Bounds from closed walks for the mass-imbalanced Hubbard model on a chain with four-rings and three sites per cell at n = 1

Spin-½ electrons move on an infinite one-dimensional lattice with sites A, B and C in each cell. Each cell's bonds, with the far end's cell offset in brackets, are of three types:
  α: A–B, with t↑ = 1, t↓ = 0.4
  β: A–B(1), B–A(1), with t↑ = 1, t↓ = 0.4
  γ: B–C, with t↑ = 1.5, t↓ = 0.6
Coordination numbers are 3 for A, 4 for B, and 1 for C.

  H = Σ_bonds [−t↑ T↑_ij − t↓ T↓_ij] + Σ_sites U d_i,

with T↑_ij = c†_i↑ c_j↑ + h.c., T↓_ij = c†_i↓ c_j↓ + h.c., n_i = n_i↑ + n_i↓ and d_i = n_i↑ n_i↓. Here U = 2. There is n = 1 electron per site, with any magnetization, and e is the ground-state energy per site. What do closed walks prove about e and ⟨d⟩?

Bounds are rounded outwards (lower ones down, upper ones up). Gaps come from the printed bounds, as does the percentage after “at least”, which is rounded down.

The Langer–Mattis bound. The lattice is bipartite, with A and C on one side and B on the other, so averaging over particle–hole conjugation makes every ⟨n_iσ⟩ = ½. Then b_iσ = (2n_i,−σ − 1)c_iσ has {b, b†} = 1 and ⟨{c, b†}⟩ = 0, so c and b obey Pauli's principle as two orbitals would. Since d = (c†b + b†c)/4 + n_σ/2, H is quadratic in them apart from U/4 per site, and a level ε of the spin-up hopping matrix gives the block [[ε, 5/14], [5/14, 0]] for spin up and 0.4 times that for spin down, with U shared in the ratio of the hoppings. Filling the negative levels gives
  e ≥ 0.5 − avg √(0.49ε² + 0.25),
where avg is the mean over that matrix's spectrum. The Fermi sea of the mean hopping in a staggered magnetic field ±Δ has ⟨d_i⟩ = ¼ − m_i², m_i being its staggered shift of ⟨n_i↑⟩. With |U|m² ≥ 2Δm − Δ²/|U|,
  e ≤ 0.5 + Δ²/2 − avg √(0.49ε² + Δ²).

At wave number k the levels solve ε³ − (5.25 + 4 cos k + 2 cos 2k)ε = 0. Let w count the walks of j steps to each site, weighted by the product of their t. Then Σw², averaged over the start, is M_2j = avg ε^2j.
  From A, by j:
    1: 1 on B(−1), B, B(1). Σw² = 3.
    2: 3 on A; 2 on A(−1), A(1); 1.5 on C(−1), C, C(1); 1 on A(−2), A(2). Σw² = 25.75.
    3: 9.25 on B; 8.25 on B(−1), B(1); 3 on B(−2), B(2); 1 on B(−3), B(3). Σw² = 241.6875.
    4: 25.75 on A; 20.5 on A(−1), A(1); 13.875 on C; 12.375 on C(−1), C(1); 12.25 on A(−2), A(2); 4.5 on C(−2), C(2); 4 on A(−3), A(3); 1.5 on C(−3), C(3); 1 on A(−4), A(4). Σw² ≈ 2381.5.
    5: 87.5625 on B; 77.0625 on B(−1), B(1); 43.5 on B(−2), B(2); 19.5 on B(−3), B(3); 5 on B(−4), B(4); 1 on B(−5), B(5). Σw² ≈ 24141.
  From B, by j:
    1: 1.5 on C; 1 on A(−1), A, A(1). Σw² = 5.25.
    2: 5.25 on B; 2 on B(−1), B(1); 1 on B(−2), B(2). Σw² = 37.5625.
    3: 9.25 on A; 8.25 on A(−1), A(1); 7.875 on C; 3 on A(−2), C(−1), C(1), A(2); 1.5 on C(−2), C(2); 1 on A(−3), A(3). Σw² ≈ 326.20.
    4: 37.5625 on B; 25 on B(−1), B(1); 14.5 on B(−2), B(2); 4 on B(−3), B(3); 1 on B(−4), B(4). Σw² ≈ 3115.4.
  From C, by j:
    1: 1.5 on B. Σw² = 2.25.
    2: 2.25 on C; 1.5 on A(−1), A, A(1). Σw² = 11.8125.
    3: 7.875 on B; 3 on B(−1), B(1); 1.5 on B(−2), B(2). Σw² = 84.515625.
    4: 13.875 on A; 12.375 on A(−1), A(1); 11.8125 on C; 4.5 on A(−2), C(−1), C(1), A(2); 2.25 on C(−2), C(2); 1.5 on A(−3), A(3). Σw² ≈ 733.96.
Carried on to j = 6, this gives M_2 = (3 + 5.25 + 2.25)/3 = 3.5, M_4 = (25.75 + 37.5625 + 11.8125)/3 = 601/24, M_6 = 217.46875, M_8 ≈ 2077.0, M_10 ≈ 20767 and M_12 ≈ 212870. Numbers marked ≈ are rounded from exact fractions, which the later steps use.

In x = ε², the square root has negative even derivatives and positive odd ones. So Gauss's quadrature overestimates its mean, and Radau's, with an extra node at x = 0, underestimates it.
  One Gauss node, at M_2: e ≥ 0.5 − √(0.49 × 3.5 + 0.25) ≥ −0.9018.
  One Radau node, at M_4/M_2 = 601/84 with weight M_2²/M_4 = 294/601, and Δ = 0.7: 0.5 + 0.245 − (307/601) × 0.7 − (294/601)√(0.49 × 601/84 + 0.49) gives e ≤ −0.5904.
More nodes are zeros of the orthogonal polynomials P_(j+1) = εP_j − a_j P_(j−1), with a_j = 3.5, 307/84, 19304/6447, ≈3.4542, ≈1.2675, ≈5.7988. An equation with ≈ has rounded coefficients, and the nodes solve the exact one. Each sum is of weight × square root, and its bound is certified from unrounded values.
  Gauss, to M_6: 3684x² − 37389x + 38608 = 0 at 1.16673 and 8.98229; 0.70146 × 0.90648 + 0.29854 × 2.15669 ≈ 1.27972, so e ≥ −0.7798.
  Radau, to M_8, Δ = 0.59: x² − 13.603x + 35.194 ≈ 0 at 3.47473 and 10.12846; 0.35871 × 0.59000 + 0.45017 × 1.43203 + 0.19112 × 2.30457 ≈ 1.29675, so e ≤ −0.6227.
  Gauss, to M_10: x³ − 14.871x² + 48.057x − 13.283 ≈ 0 at 0.30450, 4.21365 and 10.35252; 0.45016 × 0.63183 + 0.37943 × 1.52141 + 0.17041 × 2.30711 ≈ 1.25485, so e ≥ −0.7549.
  Radau, to M_12, Δ = 0.59: x³ − 20.669x² + 126.94x − 217.36 ≈ 0 at 2.85974, 7.09148 and 10.71823; 0.33678 × 0.59000 + 0.39445 × 1.32264 + 0.14027 × 1.95523 + 0.12850 × 2.36644 ≈ 1.29876, so e ≤ −0.6247.
Walks of 16 steps give −0.7485 ≤ e ≤ −0.6248, and of 24 or 32 steps give −0.7477 ≤ e ≤ −0.6248, in <0.1 s. By Radau's rule the lower formula is at most −0.7476.

Anderson's bound instead spreads one cell of H − μN over equivalent terms of an operator h on the sites A0 B0 A1 B1 C1 A2, numbered from 1, and takes its lowest level over all particle numbers. Sites are named by position, so B1 is site B of cell 1. The best weights, at μ = 1, round to
  h = −0.1 T↓_12 − 0.3 T↓_34 − 0.42 T↓_14 − 0.09 T↓_23 − 0.29 T↓_46 − 0.6 T↓_45 − 0.12 T↑_12 − 0.88 T↑_34 − 1.03 T↑_14 − 0.09 T↑_23 − 0.88 T↑_46 − 1.5 T↑_45 + 1.07 d_1 + 0.6 d_3 + 0.33 d_6 − 0.14 d_2 + 2.14 d_4 + 2 d_5 − 0.53 n_1 − 0.3 n_3 − 0.17 n_6 + 0.07 n_2 − 1.07 n_4 − n_5.
With 0, 1, 2, … electrons the lowest levels are about 0.00, −3.10, −4.29, −4.78, −5.07, −5.244, −5.246, −5.244, −5.08, −4.79, −4.29, −3.10, 0.00. The proved minimum gives e ≥ [−5.2460 + 1 × 3]/3 ≥ −0.7487. A separate certificate, not shown, has less rounded coefficients, and its own minimum over all particle numbers gives −0.7485.
Below, U varies, and the best bounds' gap is relative to |upper bound|.
U | Langer–Mattis | cluster | upper bound | gap
0.5 | −0.9445 | −0.9783 | −0.9148 | 3.2%
1 | −0.8721 | −0.8946 | −0.8103 | 7.6%
2 | −0.7477 | −0.7485 | −0.6248 | 20%
4 | −0.5661 | −0.5342 | −0.3876 | 38%
8 | −0.3647 | −0.3142 | −0.2086 | 51%
The cluster is better at U = 4 and 8. At large U the two formulas tend to −3.43/|U| and −1.715/|U|.

At U = 2, a matrix-product state of bond dimension 100 improves the upper bound to −0.6810, so at least 45% of the gap between the two 32-step bounds lies on the upper side. Thus −0.7477 ≤ e ≤ −0.6810. The lower bound comes from walks of 32 steps, by a separate certificate that is not shown. Since e is concave in U with slope ⟨d⟩, the chord to U = 4 gives ⟨d⟩ ≥ (−0.5342 + 0.6810)/2 ≥ 0.073, and that to U = 0 gives ⟨d⟩ ≤ (−0.6810 + 1.0252)/2 ≤ 0.173. The bound −1.0252 at U = 0 is from the same Gauss rule. Uncertified, the lower formula's slope is 0.112, and the best trial state has 0.136.